The 3dδ level of NH⁷⁺ at R = 4 bohr

An electron in ℝ³ has H = −½Δ − 7/r_A − 1/r_B in atomic units, with A and B fixed 4 apart. In ξ = (r_A+r_B)/4 and η = (r_B−r_A)/4, 3dδ has axial angular momentum m = 2, no node in ξ and no node in η. We enclose the 3dδ eigenvalue E.

Bounds are rounded outwards (lower ones down, upper ones up). Gaps and percentages come from the printed numbers, unless stated otherwise.

At R = 0 the level is the 3d state of charge 8, at −32/9. At large R, 3dδ becomes A's n = 3 parabolic state with n₁ = 0, n₂ = 0, at −49/18. The multipole series −49/18 − 1/R + 36/(49R³) estimates −2.9607, without proof.

With E = −(1/8)p², 2r_Ar_B(H−E) splits into
X = −∂(ξ²−1)∂ + 4/(ξ²−1) + p²(ξ²−1) − 32ξ on ξ > 1 and Y = −∂(1−η²)∂ + 4/(1−η²) + p²(1−η²) − 24η on |η| < 1.
Let α be X's lowest eigenvalue, and β Y's lowest. Both grow with p, and they cancel at the p of 3dδ. So any p and λ with α ≥ λ ≥ −β prove E ≥ −(1/8)p², and the reverse inequalities prove the reverse.

For a lower bound take p = 4.88 and λ = −9.7, and put ν = 32/2p = 200/61 and x = 9.76(ξ−1). Expand in Laguerre functions, f = x e^(−x/2) Σ cₖLₖ⁽²⁾(x), whose squared norms go as the binomials C(k+2,2). X is the diagonal 19.52(k+3/2) − ν(ν−1) − 32, plus D†D with D = x d/dx + x/2 − 139/61, minus 19.52/(x+19.52). D†D is a sum of squares that link neighbouring k. The last term is −1 plus more squares, since f²x/(x+19.52) is the minimum of (f−d)² + xd²/19.52 over a second series d with coefficients dₖ. Dropping the squares that reach k ≥ 2 can only lower X + 9.7. It leaves a diagonal tail ≥ 37.5 and this form, exact in the proof and rounded here:
−1.491c₀² + 54.09c₁² + (1.279c₀ + 3c₁)² + (c₀ − d₀)² + 3(c₁ − d₁)² + 0.1537(d₀ − d₁)².
Gaussian elimination, here and below on the exact form, gives the pivots 1.15 (d₀), 0.277 (c₀), 3.07 (d₁), 12.6 (c₁). Each negative one counts an eigenvalue under λ, and with no negative pivot, α ≥ −9.7.

On series Σ (2l+1)uₗPₗ⁽²⁾(η) of associated Legendre functions, Y − 9.7 has the form Σ C(l+2,4)[(2l+1)(l²+l−33.7)uₗ² + 24(l+3)(uₗ−uₗ₊₁)² + 23.8144(l+3)(l+4)(uₗ−uₗ₊₂)²/(2l+3)]. Dropping the squares that reach l ≥ 10 leaves a tail ≥ 76.3 and this symmetric 8×8 band matrix:
l | diagonal | to l+1 | to l+2 | pivot
2 | 83.56 | −120 | −102.1 | 83.6
3 | 636.2 | −720 | −555.7 | 464
4 | 3311 | −2520 | −1819 | 1568
5 | 12987 | −6720 | −4616 | 4245
6 | 41214 | −15120 | −10002 | 11383
7 | 111539 | −30240 | −19416 | 42871
8 | 232413 | −55440 | – | 155879
9 | 427857 | – | – | 378163
With no negative pivot, β ≥ 9.7 and E ≥ −(1/8)(4.88)² ≥ −2.977.

For an upper bound keep every square, but set the coefficients with k ≥ 2 or l ≥ 10 to zero, which can only raise α and β. At p = 4.85, λ = −9.8 and ν = 320/97, X + 9.8 gives
−1.684c₀² + 53.15c₁² + (1.299c₀ + 3c₁)² + 3(0.2990c₁)² + (c₀ − d₀)² + 3(c₁ − d₁)² + 0.1546(d₀ − d₁)² + 0.6186d₁²,
which is about −3.4 at (d₀, c₀, d₁, c₁) = (9, 11, 0, −1), so α < −9.8. Y − 9.8 gives Σ C(l+2,4)[(2l+1)(l²+l−33.8)uₗ² + 24(l+3)(uₗ−uₗ₊₁)² + 23.5225(l+3)(l+4)(uₗ−uₗ₊₂)²/(2l+3)], which is about −6346 at (u₂, u₃, u₄, u₅, u₆, u₇, u₈, u₉) = (100, 52, 22, 8, 3, 1, 0, 0). So β < 9.8 and E < −2.940.

Keeping N Laguerre and L Legendre terms, and tuning p, gives these bounds on E. The spreads are the distances between the two bounds on α, and on β, at the true p.
N | L | α spread | β spread | lower | upper | gap/(−E) | time
0 | 0 | – | – | −9.58 | none | – | 7 ms
2 | 2 | 0.001 | 31 | −7.96 | −2.36 | 189% | 8 ms
2 | 4 | 0.001 | 10 | −4.54 | −2.87 | 56% | 8 ms
2 | 6 | 0.001 | 0.6 | −3.022 | −2.958 | 2.2% | 7 ms
2 | 8 | 0.001 | 0.008 | −2.96291 | −2.96205 | 0.029% | 7 ms
3 | 10 | 2×10⁻⁶ | 5×10⁻⁵ | −2.9621140 | −2.9621094 | 0.00016% | 8 ms
3 | 12 | 2×10⁻⁶ | 1×10⁻⁷ | −2.96210986 | −2.96210967 | 6.4×10⁻⁶% | 8 ms
The first row, with no squares, solves 6p + 16/p − 256/p² = 51. With long cuts but one whole group of squares omitted, the bound is −5.35 without p²(1−η²) (81% too low), −3.78 without 24(1−η) (28% too low), −3.09 without D†D (4.3% too low) and −2.976 without the differences of the dₖ (0.47% too low). The estimate −2.9607 was 0.048% too high.

Uncertified, the eigenfunctions of X and Y for 3dδ have ⟨ξ⟩ = 1.346, ⟨ξ²⟩ = 1.852, ⟨η⟩ = 0.711 and ⟨η²⟩ = 0.533. So ⟨1/r_A⟩ = (1/2)(1.346 + 0.711)/(1.852 − 0.533) = 0.780, ⟨1/r_B⟩ = (1/2)(1.346 − 0.711)/(1.852 − 0.533) = 0.241. Their unrounded values give ⟨−½Δ⟩ = 2.74 and, by the virial theorem, dE/dR = 0.055.

Changing the number of ξ nodes from 0, cuts that reach a gap of 0.01% before rounding give:
level | ξ, η nodes | p | N | L | E
3dδ | 0, 0 | 4.9 | 2 | 9 | [−2.9623, −2.9620]
4dδ | 1, 0 | 3.7 | 4 | 8 | [−1.7231, −1.7229]
5dδ | 2, 0 | 3.0 | 5 | 7 | [−1.1308, −1.1306]
6dδ | 3, 0 | 2.5 | 6 | 7 | [−0.79986, −0.79983]
7dδ | 4, 0 | 2.2 | 8 | 7 | [−0.59590, −0.59588]
Written as −64/(2(n−δ)²), their midpoints have the quantum defects δ ≈ −0.287, −0.310, −0.320, −0.325 and −0.328.